Quantum Max Cut on an elongated pentagonal bipyramid, with weights

On 12 qubits, hᵢⱼ = (1 − SWAPᵢⱼ)/2 projects on a singlet. Bound the top eigenvalue λ of Σ w hᵢⱼ over the 25 edges:
w = 2 on 1–2, 1–5, 2–3, 3–4, 4–5, 6–7, 6–10, 7–8, 8–9, 9–10
w = 1 on 1–6, 1–11, 2–7, 2–11, 3–8, 3–11, 4–9, 4–11, 5–10, 5–11, 6–12, 7–12, 8–12, 9–12, 10–12

Bounds are rounded outwards (lower ones down, upper ones up). Percentages come from the printed bounds, and the share of λ that the matching achieves is rounded down.

Any state's score bounds λ from below. A maximum cut, {1,2,4,8,10,12} | {3,5,6,7,9,11}, misses 1–2, 3–11, 5–11, 6–7, 8–12, 10–12, and scores 27/2 as a product state. Singlets on the matching 1–11, 2–3, 4–5, 6–12, 7–8, 9–10 leave 1/4 on the other edges, and score 10 + 25/4 = 16.25.

From above, a star of d edges has Σh ≤ (d+1)/2, so the positive parts of 2⟨h⟩ − 1 form a fractional matching. Its dual, yᵢ + yⱼ ≥ w with y = 1 on {1…10} (0 elsewhere), gives λ ≤ (35 + 10)/2 = 22.5.

Squares of Hermitian operators are nonnegative, and expand by h² = h and {hᵢⱼ, hᵢₖ} = (hᵢⱼ + hᵢₖ − hⱼₖ)/2. Images are under the 20 symmetries generated by (2 5)(3 4)(7 10)(8 9), (1 2 3 4 5)(6 7 8 9 10) and (1 6)(2 7)(3 8)(4 9)(5 10)(11 12).
  (4 − 2(h₁,₂ + h₁,₅) − (h₁,₆ + h₁,₁₁))² = 16 − 8(h₁,₂ + h₁,₅) − 4.5(h₁,₆ + h₁,₁₁) − 2h₂,₅ − (h₂,₆ + h₂,₁₁ + h₅,₆ + h₅,₁₁) − 0.5h₆,₁₁, weight 4, 10 images
  (9 − 5(h₁,₂ + h₁,₅) − 2h₁,₆ − 3h₁,₁₁)² = 81 − 40(h₁,₂ + h₁,₅) − 19h₁,₆ − 27h₁,₁₁ − 12.5h₂,₅ − 5(h₂,₆ + h₅,₆) − 7.5(h₂,₁₁ + h₅,₁₁) − 3h₆,₁₁, weight 3, 10 images
The weighted sum is ≥ 0, with constant 10×4×16 + 10×3×81 = 3070. Dropping non-edges, each coefficient of −h should reach 152w:
  10 edges like 1–2: 2×4×8 + 2×3×40 = 304
  1–6, 2–7, 3–8, 4–9, 5–10: 2×4×4.5 + 2×3×19 = 150, short by 2 each
  10 edges like 1–11: 4×4.5 + 2×4×1 + 3×27 + 2×3×7.5 = 152
Since h ≤ 1, λ ≤ (3070 + 10)/152 < 20.2632.

Diagonalization certifies 18.4192 ≤ λ ≤ 18.4193. Measured from the lower end, the stars are 22% off and these squares 10%. At level k of a hierarchy, a semidefinite program finds the best sum of squares of degree-k polynomials in Paulis or swaps:
  Pauli level 1 (8 moments): λ ≤ 25.1535, 37% off
  swap level 1 (107 moments, 0.1 s): λ ≤ 19.0133, 3.2% off
  Pauli level 2 (107 moments, 0.3 s): λ ≤ 18.7103, 1.6% off

Uncertified ⟨h⟩ at swap level 1 (in brackets, the top eigenstate), for one edge of each symmetry class: 0.63 (0.60) on 1–2, 0.57 (0.54) on 1–6, 0.35 (0.37) on 1–11. The relaxation puts 17.540 on the 55 pairs within {1…11}, where a total spin ≥ 1/2 allows (11 − 1)(11 + 3)/8 = 17.5. That constraint with its symmetry images gives 19.0057, closing 1% of the gap. Summed before rounding, the relaxation puts 3.168 on 1–2, 1–5, 2–3, 3–4, 4–5 (unweighted), whose top eigenvalue is ≈ 3.118. That constraint with its symmetry images gives 19.0024, closing 2% of the gap.

Total spin 6 scores 0. For each lower total spin S, the top eigenvalue, and its bound from swap level 1 with ⟨hS²⟩ = S(S+1)⟨h⟩ imposed:
  S = 5, irrep [11,1], dimension 12 − 1 = 11: x/2 ≈ 5.118, where x² − 16x + 59 = 0; bound 5.313
  S = 4, irrep [10,2], dimension 66 − 12 = 54: 9.658; bound 10.306
  S = 3, irrep [9,3], dimension 220 − 66 = 154: 13.388; bound 14.248
  S = 2, irrep [8,4], dimension 495 − 220 = 275: 16.293; bound 17.029
  S = 1, irrep [7,5], dimension 792 − 495 = 297: 17.945; bound 18.595
  S = 0, irrep [6,6], dimension 924 − 792 = 132: 18.419; bound 19.006
Only S = 0 and 1 have bounds reaching λ.

By the printed squares alone, the matching achieves 16.25/20.2632 ≥ 80.1% of λ.